A waveguide of width 4 with two bulges

x | 0 | 2 | 8 | 9 | 15 | 18 | 19 | 22
ceiling | 4 | 5 | 1 | 1 | −1 | 1 | −1 | 2
floor | 0 | 0 | −1 | −2 | −3 | −4 | −3 | −2

Two hard walls run straight between these heights, and level beyond them. Bound the eigenvalues λₙ of −∇² below the continuum.

Bounds are rounded outwards (lower ones down, upper ones up). Gaps and percentages come from the printed numbers, and those over 300% keep two significant digits.

The continuum's edge is π²/16 = 0.6168503. A cross-section of width w costs at least V = π²/w², so the lowest level of −f″ + Vf is a lower bound. Trial states f(x) times the local transverse ground state instead see W = V + (π²(a² + ab + b²)/3 + (a − b)²/4)/w², where a and b are the floor's and ceiling's slopes. So every level of −f″ + Wf is an upper bound (Born–Huang).

x | w | a, b | Ww²
0 to 2 | 4 to 5 | 0, 1/2 | 13π²/12 + 1/16 = 10.75
2 to 8 | 5 to 2 | −1/6, −2/3 | 43π²/36 + 1/16 = 11.85
8 to 9 | 2 to 3 | −1, 0 | 4π²/3 + 1/4 = 13.41
9 to 15 | 3 to 2 | −1/6, −1/3 | 115π²/108 + 1/144 = 10.52
15 to 18 | 2 to 5 | −1/3, 2/3 | 10π²/9 + 1/4 = 11.22
18 to 19 | 5 to 2 | 1, −2 | 2π² + 9/4 = 21.99
19 to 22 | 2 to 4 | 1/3, 1 | 40π²/27 + 1/9 = 14.73

At the energy edge − κ², the solution that decays on the left starts with f′/f = κ. By Sturm, a level lies lower exactly if f has a node or ends with f′/f < −κ. In unit steps, integrate with each step's least V at κ = 0.24, and with its largest W at κ = 0. The integration carries unrounded values.

to x | w there | least V | f′/f | largest W | f′/f
1 | 9/2 | 0.487 | 0.134 | 0.672 | 0.054
2 | 5 | 0.395 | −0.036 | 0.531 | −0.032
3 | 9/2 | 0.395 | −0.218 | 0.585 | −0.066
4 | 4 | 0.487 | −0.375 | 0.741 | 0.056
5 | 7/2 | 0.617 | −0.505 | 0.967 | 0.353
6 | 3 | 0.806 | −0.519 | 1.317 | 0.718
7 | 5/2 | 1.097 | −0.109 | 1.896 | 1.080
8 | 2 | 1.579 | 0.724 | 2.963 | 1.507
9 | 3 | 1.097 | 0.731 | 3.352 | 1.648
10 | 17/6 | 1.097 | 0.733 | 1.310 | 0.943
11 | 8/3 | 1.229 | 0.801 | 1.479 | 0.931
12 | 5/2 | 1.388 | 0.892 | 1.683 | 1.019
13 | 7/3 | 1.579 | 0.993 | 1.932 | 1.133
14 | 13/6 | 1.813 | 1.105 | 2.240 | 1.262
15 | 2 | 2.102 | 1.230 | 2.629 | 1.409
16 | 3 | 1.097 | 0.824 | 2.804 | 1.475
17 | 4 | 0.617 | 0.487 | 1.246 | 0.897
18 | 5 | 0.395 | 0.206 | 0.701 | 0.523
19 | 2 | 0.395 | 0.026 | 5.497 | 2.177
20 | 8/3 | 1.388 | 0.669 | 3.683 | 1.763
21 | 10/3 | 0.888 | 0.602 | 2.072 | 1.247
22 | 4 | 0.617 | 0.414 | 1.326 | 0.905

The first ends above −0.24 with no node, so no level is below 0.5592. The second fails to show binding. These and finer steps give these levels, where with V only the first is a bound:

step | levels with V | with W
1 | 0.5620 | unbound
1/4 | 0.5876 | unbound
1/32 | 0.5950 | unbound

Cutting off a lead 1.5 widths down with a Robin wall of coefficient κ leaves a tail that costs at least its threshold minus κ². So λₙ is at least the smaller of that and the cut region's n-th level, which finite elements bound by Lehmann–Goerisch. The same functions, with tails that decay at the rate κ, give upper bounds. Binding is the edge minus the upper bound.

n | κ | lower | upper | binding/edge | gap/binding
1 | 0.04728 | 0.6146114 | 0.6146138 | 0.36% | 0.11%

Neumann cuts at x = 0 and 22 leave level 2 at or above 1.166, so exactly one level lies below the edge. Of the binding energy of λ₁, in steps of 1/32, V gives 980%, and W gives nothing.